Bosons in a Landau level at ν = 6 with V₀ and V₂ repulsion: bounds in the thermodynamic limit

Bosons are restricted to a Landau level of the infinite plane, at filling ν = 6. Pairs of relative angular momentum m have the energies V₀ = 1 and V₂ = 0.1, and the others none. The magnetic length is 1. Bound e, the least energy per particle of a translation-invariant state.

Bounds are rounded outwards (lower ones down, upper ones up). Gaps come from the printed numbers.

Uncorrelated bosons have e₀ = 2ν Σ V_m = 13.2. A condensate with one vortex per cell has e = ν Σ_G u(G) over the reciprocal lattice, with u = Σ V_m L_m(G²) exp(−G²/2) = (11/10 − (1/5) G² + (1/20) G⁴) exp(−G²/2). Averaged over translations, these bound e from above. Each u is taken at the unrounded G, and r collects the further shells and the rounding.
Triangular, G ≈ 0, 2.69, 4.67, 5.39: 6·[1.1 + 6·0.0606 + 6·0.000384 + 6·1.87×10⁻⁵ + r] ≤ 8.797, with r ≈ 0.0001.
Square, G ≈ 0, 2.51, 3.54, 5.01: 6·[1.1 + 4·0.0785 + 4·0.0121 + 4·9.64×10⁻⁵ + r] ≤ 8.778, with r ≈ 0.0002.

The pair projector on m has the Fourier transform 4π L_m(q²) exp(−q²/2), with Laguerre's L_m. A positive-definite interaction costs at least its Hartree energy less its self-energy, which for that projector is ν − (−1)^m per particle. Pairs with odd m don't occur, so their energies can be changed freely, and the others can be lowered. So use any pair energies w_m with w_m ≤ V_m for even m and P(x) = Σ w_m L_m(x) ≥ 0 for x = q² ≥ 0. Then e ≥ 5 Σ_even w_m + 7 Σ_odd w_m.
With w₀, …, w₃ = 1, 0.33, 0.1, 0, Σ w_m L_m(x) = 1.43 − 0.53 x + 0.1 x²/2!. An exact root count shows P ≥ 0, with a local minimum of 0.025 at q ≈ 2.30. So e ≥ 5·1.1 + 7·0.33 ≥ 7.810.
With w₀, …, w₅ = 1, 0.344, 0.1, 0.018, 0, −0.003, Σ w_m L_m(x) = 1.459 − 0.583 x + 0.124 x²/2! + 0.012 x³/3! − 0.015 x⁴/4! + 0.003 x⁵/5!. An exact root count shows P ≥ 0, with a local minimum of 0.0094 at q ≈ 2.46. So e ≥ 5·1.1 + 7·0.359 ≥ 8.013.

The table gives the best such bound, with w_m to six places, as more m are used, so its rows are separate certificates that can beat the more coarsely rounded working above. It also describes the dual optimum (uncertified): the rings where P = 0, which carry all its structure factor, and its pairs per particle in each channel, which would be 12 without correlations.
m ≤ | e ≥ | gap | first rings, q | pairs, m = 0, 2, … | time
1 | 5.000 | 85% | – | 5.00 | 0.1 s
3 | 7.851 | 21% | 2.31 | 6.61, 12.4 | 0.3 s
5 | 8.035 | 17% | 2.47, 3.65 | 6.30, 17.3, 8.19 | 0.3 s
7 | 8.035 | 17% | 2.48, 3.65 | 6.30, 17.4, 8.09, 0 | 0.4 s
9 | 8.039 | 17% | 2.46, 3.56 | 6.31, 17.3, 7.78, 5.57 | 0.2 s
13 | 8.039 | 17% | 2.46, 3.55 | 6.31, 17.3, 8.02, 5.33 | 0.2 s
21 | 8.039 | 17% | 2.46, 3.55 | 6.31, 17.3, 7.80, 5.75 | 0.3 s
33 | 8.039 | 17% | 2.47, 3.53, 3.61 | 6.30, 17.4, 7.49, 6.34 | 0.7 s
So 8.039 ≤ e ≤ 8.778, with the lower bound from the row m ≤ 9, whose own certificate isn't printed. Gaps are shares of e₀ − 8.778 = 4.422, and include the trial state's error.

Other fillings, with m ≤ 21:
ν | e ≥ | e ≤ | best state tried
2/3 | 0.242 | 0.976 | square
3/2 | 1.458 | 2.195 | square
3 | 3.651 | 4.389 | square
20 | 28.518 | 29.260 | square